Two-dimensional Be₂⁷⁺ at a bond length of 0.3: from a local energy fitted at a few configurations to a proof

An electron moves in the xz plane around two fixed nuclei on the z axis: A, of charge 4, at z = −0.15, and B, of charge 4, at z = 0.15. Its distances are a from A and b from B. E is the ground-state energy. In atomic units, without the constant Coulomb energy between A and B,
  H = −∇²/2 + V, with V = −4/a − 4/b.
A large variational calculation gives E ≈ −52.1020 (computed), and the continuum starts at 0. The task is to prove a lower bound without a basis set.

Use the elliptic coordinates λ = 10(a + b)/3 and μ = 10(a − b)/3, and let p = λ² − μ², so that λ ≥ 1, −1 ≤ μ ≤ 1 and V = −160λ/(3p). The lowest state is unique and has no nodes, so it is a function of λ and μ that is even in μ. With Δ = ∇²,
  |∇λ|² = 400(λ² − 1)/(9p), |∇μ|² = 400(1 − μ²)/(9p), ∇λ·∇μ = 0, Δλ = 400λ/(9p), Δμ = −400μ/(9p).

The local energy of φ = exp(−S) is
  W = Hφ/φ = V + ΔS/2 − |∇S|²/2.
For any state ψ of this form, integration by parts gives ⟨ψ|H − W|ψ⟩ = ∫|∇ψ − ψ∇φ/φ|²/2 ≥ 0, so E ≥ inf W (Barta's inequality). Here S must be finite inside the region. It may have cusps, but no kink across a line, which would add a delta function to W. It is easy to choose the coefficients that maximize the lowest W on a sample of configurations, but that proves nothing, since the optimum tends to push W down wherever it is not sampled. So minimize W numerically to find a counterexample, a simple configuration where W is lower, add it to the sample, and optimize again. The coefficients are rounded one at a time, optimizing the rest again. Rounding can lower W a little. The final bound is a round number just below inf W, and its gap to E comes from the printed numbers. Where W can diverge, the constraint is that its leading coefficient is not negative. Limits are for ε → 0⁺.

Take S = αλ + βμ²/(5 + λ) + γμ⁴/λ² + δ(1/(2 + μ) + 1/(2 − μ)), for which
  ∂S/∂λ = α − 2γμ⁴/λ³ − βμ²/(5 + λ)²,
  ∂S/∂μ = 4γμ³/λ² − δ/(2 + μ)² + δ/(2 − μ)² + 2βμ/(5 + λ),
  ΔS = 1600γμ²(1 − μ²)/(3λ²p) + 800γμ⁴(λ² − 1)/(3λ⁴p) + 400αλ/(9p) − 800γμ⁴/(3λ²p) + 400δμ/(9p(2 + μ)²) + 800δ(1 − μ²)/(9p(2 + μ)³) − 400δμ/(9p(2 − μ)²) + 800δ(1 − μ²)/(9p(2 − μ)³) + 800β(1 − μ²)/(9p(5 + λ)) − 800βμ²/(9p(5 + λ)) − 400βλμ²/(9p(5 + λ)²) + 800βμ²(λ² − 1)/(9p(5 + λ)³).
The last three terms of S were picked by scanning about 12 simple ones, with constants sized from the variational wave function. That scan already optimized S over all configurations, and proved E ≥ −53.81 with
  S = 1.366λ − 4.03μ²/(5 + λ) + 0.04μ⁴/λ² + 0.2(1/(2 + μ) + 1/(2 − μ)).
Here the coefficients are found again from a sample, and the known optimum's gap to E sets how finely to round, and when to stop.

Begin with a sample of typical configurations, drawn at random from the variational wave function and moved to the nearest points of a coarse grid:
  λ = 1.1, μ = 0.5 (0.090 from B): W ≈ −61.111 + 25.463α + 3.6344β + 37.115γ + 9.2181δ − (2.2048α − 0.014813β − 0.20706γ)² − (0.68306β + 1.7218γ + 1.1852δ)²
  λ = 1.5, μ = 1 (on the axis, 0.075 from B): W ≈ −64 + 26.7α − 5.94β − 21.1γ − 15.8δ − (4.71α − 0.112β − 2.79γ)²
  λ = 2.5, μ = 1 (on the axis, 0.23 from B): W ≈ −25.397 + 10.582α − 1.2115β − 0.65016γ − 3.7625δ − (4.714α − 0.083805β − 0.6034γ)²
  λ = 1, μ = 0.5 (between A and B, 0.075 from B): W ≈ −71.11 + 29.63α + 4.733β + 55.56γ + 11.8δ − (0.7857β + 2.357γ + 1.341δ)²
  λ = 1.5, μ = 0.5 (0.15 from B): W ≈ −40 + 16.67α + 1.636β + 10.29γ + 4.425δ − (3.727α − 0.02205β − 0.138γ)² − (0.4441β + 0.6415γ + 0.8211δ)²
  λ = 1.25, μ = 0.5 (0.11 from B): W ≈ −50.79 + 21.16α + 2.593β + 21.78γ + 6.742δ − (3.086α − 0.01975β − 0.1975γ)² − (0.5702β + 1.14γ + 1.014δ)²
  λ = 1.25, μ = 0 (in the midplane): W = −8α² + 160α/9 + 1024β/225 + 64δ/9 − 128/3
  λ = 1.5, μ = 0 (in the midplane): W ≈ −35.56 + 14.81α + 3.039β + 4.938δ − (3.514α)²
  λ = 1, μ = 0 (between A and B, in the midplane): W = 200α/9 + 200β/27 + 100δ/9 − 160/3
  λ = 1.25, μ = 1 (on the axis, 0.038 from B): W ≈ −118.52 + 49.383α − 13.724β − 97.09γ − 35.117δ − (4.714α − 0.12068β − 4.8272γ)²
The last five were added one at a time, because the fits to smaller samples overshot the computed E by too much.

Round 1. The best coefficients for the sample are about δ = −8.5, γ = 0.69, β = 14.9 and α = 1.031, and the lowest W in it is then −40.67. That is above the computed E, so W must be lower somewhere else.
A counterexample is λ = 1, μ = 1 − ε (at B), where
  εW → 100α/9 − 325β/81 − 200γ/3 − 800δ/81 − 80/3.
With these coefficients that is −37, so W → −∞. Add it to the sample.

Round 2. The best coefficients for the sample are about δ = −4.2, γ = −0.069, β = 8.49 and α = 1.32, and the lowest W in it is then −46.28. That is above the computed E, so W must be lower somewhere else.
A counterexample is λ = 1, μ = 0.996 (between A and B, 0.00060 from B), where
  W ≈ −6680 + 2783α − 989.7β − 16170γ − 2396δ − (1.565β + 18.63γ + 4.151δ)².
With these coefficients that is −260. Add it to the sample.

Round 3. The best coefficients for the sample are about δ = −4.1, γ = −0.083, β = 8.27 and α = 1.33, and the lowest W in it is then −46.53. That is above the computed E, so W must be lower somewhere else.
A counterexample is λ = 1, μ = 0.97 (between A and B, 0.0045 from B), where
  W ≈ −902.43 + 376.01α − 120.35β − 1746.4γ − 260.08δ − (1.5242β + 17.21γ + 3.909δ)².
With these coefficients that is −210. Add it to the sample.

Round 4. The best coefficients for the sample are about δ = −3.4, γ = −0.16, β = 6.6 and α = 1.385, and the lowest W in it is then −48.23. That is above the computed E, so W must be lower somewhere else.
A counterexample is λ = 1, μ = 0.9 (between A and B, 0.015 from B), where
  W ≈ −280.7 + 116.96α − 26.803β − 244.42γ − 39.264δ − (1.4142β + 13.746γ + 3.3354δ)².
With these coefficients that is −140.7. Add it to the sample.

Round 5. The best coefficients for the sample are about δ = 0.043, γ = 0.048, β = −3.74 and α = 1.38, and the lowest W in it is then −52.78.
A counterexample is λ = 1.3, μ = 0.8 (0.075 from B), where
  W ≈ −66.03 + 27.51α − 2.25β + 16.41γ − 0.0857δ − (3.821α − 0.06162β − 1.425γ)² − (0.701β + 3.345γ + 1.565δ)².
With these coefficients that is −54.14. Add it to the sample.

Round 6. The best coefficients for the sample are about δ = 0.25, γ = 0.046, β = −4.24 and α = 1.369, and the lowest W in it is then −53.45.
A counterexample is λ = 1.8, μ = 1 (on the axis, 0.12 from B), where
  W ≈ −42.857 + 17.857α − 3.1627β − 5.6702γ − 8.8183δ − (4.714α − 0.10195β − 1.6166γ)².
With these coefficients that is −53.86. Add it to the sample.

Round 7. The best coefficients for the sample are about δ = 0.24, γ = 0.038, β = −4.12 and α = 1.355, and the lowest W in it is then −53.50.
A counterexample is λ = 1, μ = 0.6 (between A and B, 0.060 from B), where
  W ≈ −83.33 + 34.72α + 2.894β + 69γ + 11.18δ − (0.9428β + 4.073γ + 1.708δ)².
With these coefficients that is −53.92. Add it to the sample.

Round 8. The best coefficients for the sample are about δ = 0.19, γ = 0.05, β = −4.15 and α = 1.372, and the lowest W in it is then −53.58.
A counterexample is λ = 1.2, μ = 0.7 (0.075 from B), where
  W ≈ −67.37 + 28.07α − 0.1646β + 32.46γ + 4.63δ − (3.208α − 0.0409β − 0.8915γ)² − (0.7799β + 3.291γ + 1.57δ)².
With these coefficients that is −53.86. Add it to the sample.

Round 9. The best coefficients for the sample are about δ = 0.24, γ = 0.037, β = −4.09 and α = 1.3584, and the lowest W in it is then −53.71.
No configuration is much lower now. With S = 1.3584λ − 4.09μ²/(5 + λ) + 0.037μ⁴/λ² + 0.24(1/(2 + μ) + 1/(2 − μ)), the inequality W ≥ −53.86, with its denominators cleared, was verified rigorously for all configurations by Bernstein subdivision. That proves E ≥ −53.86, which leaves a gap of 1.8 to the computed E. This bound is worse than the −53.81 that the scan had already proved. Without rounding, the lowest W in the sample could reach −53.68 (computed). So no coefficients can give more than about that, and the rest of the gap needs more terms.